A ladder of bounds on the lowest ¹A₁, ³B₂ and ¹B₂ levels of Be₂Li⁹⁺ (isosceles triangle with apex angle 120°, R = 0.8 bohr)

Two electrons move in the continuum around fixed nuclei: Be(1) and Be(2) are each a distance R from Li, at an angle of 120°, where R = 0.8. In atomic units Ĥ = h₁ + h₂ + 1/r₁₂, with h = −∇²/2 − 4/r_Be(1) − 3/r_Li − 4/r_Be(2). Energies omit the nuclear repulsion, 2·12/0.8 + 16/1.3856 ≈ 41.547. The point group is C2v, with Be(1) at (0, 0.69, −0.11), Li at (0, 0, 0.29) and Be(2) at (0, −0.69, −0.11). In each of the sectors ¹A₁ (totally symmetric), ³B₂ (transforming like y) and ¹B₂, the levels are E₀ ≤ E₁ ≤ …, with each multiplet counted once. Enclose E₀.

Bounds are rounded outwards (lower ones and ρ down, upper ones up). Percentage gaps come from the printed numbers.

The simplest bound unites the centres. With the hydrogen-like g_A = −∇²/2 − 11/r_A, h = (4/11)g_Be(1) + (3/11)g_Li + (4/11)g_Be(2), so dropping the repulsion and filling each g's shells gives at least −121 for singlets (1s²) and −75.625 for triplets (1s 2s). The states of h below −2.96 are counted by the eigenvalues above 1 of its Birman–Schwinger kernel. Expanding that in 1950 Sturmians, with a bound on the rest, shows that eigenvalue number 29 is at most 0.985, so there are only 28: 12×a₁ + 7×b₂ + 6×b₁ + 3×a₂. Gaussian orbitals |i⟩ approximate those, and 3×b₁ + 3×b₂ + 5×a₁ + a₂ more allow for correlation. Bounds on their residuals prove h ≥ Σ eᵢ|i⟩⟨i| − 2.96(1 − P), where P projects on all 40. These are the main ones used below, with their radius about the centre of charge, their mean inverse distance from each kind of centre (which shows where they sit) and their e:

orbital | √⟨r²⟩ | ⟨1/r_Be(1)⟩ | ⟨1/r_Li⟩ | e
1a₁ | 0.639 | 1.94 | 2.18 | −15.980
1b₂ | 0.775 | 2.47 | 1.31 | −14.489
2a₁ | 0.719 | 1.79 | 2.69 | −11.690
3a₁ | 0.91 | 1.22 | 1.25 | −8.230
2b₂ | 1.1 | 1.11 | 1.19 | −6.677

¹A₁ has 17·18/2 (a₁⊗a₁) + 10·11/2 (b₂⊗b₂) + 9·10/2 (b₁⊗b₁) + 4·5/2 (a₂⊗a₂) = 263 configurations. ³B₂ has 17·10 (a₁⊗b₂) + 9·4 (b₁⊗a₂) = 206 configurations. ¹B₂ has 17·10 (a₁⊗b₂) + 9·4 (b₁⊗a₂) = 206 configurations. Without repulsion a configuration has its bare energy, the sum of its e. A state with an electron outside P is only known to lie above −15.980 − 2.96 = −18.940, a ceiling on every bound from these orbitals. Bazley's projection restores part of the repulsion: by Cauchy–Schwarz, 1/r₁₂ is at least the operator that is (Q r₁₂ Q)⁻¹ on a set Q of configurations and 0 elsewhere, so that replacement lowers every level.

Alone in Q, a configuration is lifted by 1/⟨r₁₂⟩, which is less than its true ⟨1/r₁₂⟩, while the others stay at their bare energies. The lowest few are:

sector | configuration | bare | ⟨r₁₂⟩ | bare + 1/⟨r₁₂⟩ | ⟨1/r₁₂⟩
¹A₁ | (1a₁)² | −15.980 − 15.980 = −31.960 | 0.8164 | −30.74 | 1.67
¹A₁ | (1b₂)² | −14.489 − 14.489 = −28.978 | 0.9524 | −27.93 | 1.72
¹A₁ | 1a₁ 2a₁ | −15.980 − 11.690 = −27.670 | 0.7824 | −26.39 | 1.99
¹A₁ | 1a₁ 3a₁ | −15.980 − 8.230 = −24.210 | 0.9834 | −23.19 | 1.35
³B₂ | 1a₁ 1b₂ | −15.980 − 14.489 = −30.469 | 1.190 | −29.63 | 0.940
³B₂ | 1b₂ 2a₁ | −14.489 − 11.690 = −26.179 | 1.135 | −25.30 | 1.05
³B₂ | 1b₂ 3a₁ | −14.489 − 8.230 = −22.719 | 1.131 | −21.83 | 1.06
³B₂ | 1a₁ 2b₂ | −15.980 − 6.677 = −22.657 | 1.181 | −21.81 | 1.01
¹B₂ | 1a₁ 1b₂ | −15.980 − 14.489 = −30.469 | 0.6247 | −28.87 | 2.18
¹B₂ | 1b₂ 2a₁ | −14.489 − 11.690 = −26.179 | 0.8002 | −24.93 | 1.80
¹B₂ | 1b₂ 3a₁ | −14.489 − 8.230 = −22.719 | 1.056 | −21.77 | 1.25
¹B₂ | 1a₁ 2b₂ | −15.980 − 6.677 = −22.657 | 1.156 | −21.79 | 1.17

With Q made of all configurations of the lowest orbitals (25 s in all), each sector's first two levels are bounded as follows:

orbitals | size of Q in ¹A₁ | E₀ ≥ | E₁ ≥ | size of Q in ³B₂ | E₀ ≥ | E₁ ≥ | size of Q in ¹B₂ | E₀ ≥ | E₁ ≥
1 | 1 | −30.736 | −28.978 | 0 | −30.469 | −26.179 | 0 | −30.469 | −26.179
2 | 2 | −30.653 | −27.751 | 1 | −29.629 | −26.179 | 1 | −28.869 | −26.179
3 | 4 | −30.617 | −27.689 | 2 | −29.598 | −25.249 | 2 | −28.795 | −24.805
4 | 5 | −30.612 | −27.687 | 2 | −29.598 | −25.249 | 2 | −28.795 | −24.805
6 | 12 | −30.585 | −27.659 | 4 | −29.584 | −25.248 | 4 | −28.773 | −24.789
9 | 18 | −30.580 | −27.633 | 13 | −29.575 | −25.217 | 13 | −28.731 | −24.759
13 | 35 | −30.576 | −27.629 | 26 | −29.573 | −25.202 | 26 | −28.723 | −24.720
28 | 133 | −30.565 | −27.612 | 102 | −29.568 | −25.193 | 102 | −28.702 | −24.702
34 | 192 | −30.546 | −27.582 | 150 | −29.561 | −25.169 | 150 | −28.664 | −24.616
40 | 263 | −30.516 | −27.528 | 206 | −29.553 | −25.151 | 206 | −28.583 | −24.567

For a normalized ψ of K symmetrized correlated Gaussians, λ = ⟨Ĥ⟩ is an upper bound and r = (Ĥ − λ)ψ is the residual. If λ < ρ ≤ E₁, then (Ĥ − E₀)(Ĥ − ρ) ≥ 0, which gives Temple's E₀ ≥ λ − ‖r‖²/(ρ − λ). Even with half its kinetic energy, h is certified to stay above −26. So with T the electrons' kinetic energy and any s > 0, Ĥ + c ≥ (T + s)/2 for c = 52 + s/2. Dividing the product by Ĥ + c discounts the residual's short wavelengths, and gives the weighted bound E₀ ≥ λ − μ(ρ + c)/(ρ − λ) for a certified μ ≥ 2⟨r|(T + s)⁻¹|r⟩. Both norms are rounded up far enough to cover the rounding of λ.

¹A₁ has ρ = −27.528, s = 10 and c = 57:

K | λ | ‖r‖² | μ | Temple's bound | weighted bound | seconds
4 | −29.974 | 97.6 | 0.808 | −69.9 | −39.710 | 0.2
8 | −30.313 | 72.9 | 0.257 | −56.5 | −33.033 | 0.4
16 | −30.400 | 40.8 | 0.0607 | −44.7 | −31.023 | 0.8
32 | −30.4230 | 19.6 | 0.00885 | −37.20 | −30.5131 | 1.8
64 | −30.4261 | 8.82 | 0.00108 | −33.47 | −30.4371 | 5.3
128 | −30.42657 | 3.01 | 0.000110 | −31.47 | −30.42769 | 17
256 | −30.426606 | 1.35 | 1.36×10⁻⁵ | −30.893 | −30.426745 | 64

In the last row ρ − λ = 2.898606, so the weighted bound subtracts 1.36×10⁻⁵·29.472/2.898606 ≤ 0.000139.

³B₂ has ρ = −25.151, s = 10 and c = 57:

K | λ | ‖r‖² | μ | Temple's bound | weighted bound | seconds
4 | −29.222 | 95.2 | 0.482 | −52.7 | −32.993 | 0.2
8 | −29.439 | 59.8 | 0.119 | −43.4 | −30.323 | 0.3
16 | −29.483 | 34.9 | 0.0244 | −37.54 | −29.663 | 0.7
32 | −29.4931 | 16.9 | 0.00358 | −33.39 | −29.5194 | 2.3
64 | −29.49441 | 6.00 | 0.000345 | −30.88 | −29.49694 | 6.3
128 | −29.494528 | 2.71 | 3.52×10⁻⁵ | −30.119 | −29.494787 | 19
256 | −29.4945394 | 1.04 | 5.62×10⁻⁶ | −29.734 | −29.4945807 | 70

In the last row ρ − λ = 4.3435394, so the weighted bound subtracts 5.62×10⁻⁶·31.849/4.3435394 ≤ 0.0000413.

¹B₂ has ρ = −24.567, s = 10 and c = 57:

K | λ | ‖r‖² | μ | Temple's bound | weighted bound | seconds
4 | −28.098 | 92.9 | 0.570 | −54.5 | −33.334 | 0.3
8 | −28.334 | 54.2 | 0.169 | −42.8 | −29.790 | 0.7
16 | −28.397 | 38.4 | 0.0421 | −38.5 | −28.754 | 1.3
32 | −28.4139 | 17.9 | 0.00624 | −33.07 | −28.4666 | 3.1
64 | −28.41631 | 6.56 | 0.000749 | −30.13 | −28.42263 | 8.0
128 | −28.416582 | 3.10 | 6.95×10⁻⁵ | −29.222 | −28.417168 | 24
256 | −28.416604 | 1.10 | 1.24×10⁻⁵ | −28.703 | −28.416709 | 71

In the last row ρ − λ = 3.849604, so the weighted bound subtracts 1.24×10⁻⁵·32.433/3.849604 ≤ 0.000105.

Here are the lower bounds together. In brackets is each one's gap to the best upper bound, relative to the ionization energy (the ion's ground energy, from a separate trial function, less this level's upper bound: −15.961 + 30.426 = 14.465 for ¹A₁, −15.961 + 29.494 = 13.533 for ³B₂, −15.961 + 28.416 = 12.455 for ¹B₂).

method | ¹A₁ | ³B₂ | ¹B₂
united centres | −121 (626%) | −75.625 (341%) | −121 (743%)
bare | −31.960 (11%) | −30.469 (7.2%) | −30.469 (16%)
Bazley, one configuration | −30.736 (2.1%) | −29.629 (0.99%) | −28.869 (3.6%)
Bazley, 40 orbitals | −30.516 (0.62%) | −29.553 (0.43%) | −28.583 (1.3%)
Temple | −30.893 (3.2%) | −29.734 (1.8%) | −28.703 (2.3%)
weighted | −30.426745 (0.00096%) | −29.4945807 (0.00031%) | −28.416709 (0.00084%)
E₀ ∈ | [−30.426745, −30.426606] | [−29.4945807, −29.4945394] | [−28.416709, −28.416604]

³B₂ − ¹A₁ is in [0.9320253, 0.9322056], and the first row whose bound on ³B₂ proves that order is "Bazley, one configuration". ¹B₂ − ¹A₁ is in [2.009897, 2.010141], and the first row whose bound on ¹B₂ proves that order is "Bazley, one configuration". Adding at least 41.547 for the centres puts ¹A₁ above 11.120, at least 27.120 above separated ground-state Be³⁺ + Be³⁺ + Li³⁺ (−8 − 8 = −16). Adding at least 41.547 for the centres puts ³B₂ above 12.052, at least 28.052 above separated ground-state Be³⁺ + Be³⁺ + Li³⁺. The lowest triplet is ³B₂, as the same methods give ³A₁ ≥ −26.520, ³B₁ ≥ −23.374 and ³A₂ ≥ −21.948. The last trial functions have these means, which are not bounds (Σ runs over the electrons, and equivalent centres are averaged):

state | kinetic energy | r₁₂ | 1/r₁₂ | Σ1/r_Be(1) | Σ1/r_Li
¹A₁ | 12.312 | 0.960 | 1.345 | 3.967 | 4.117
³B₂ | 15.369 | 1.23 | 0.905 | 4.459 | 3.365
¹B₂ | 14.182 | 0.715 | 1.843 | 4.130 | 3.800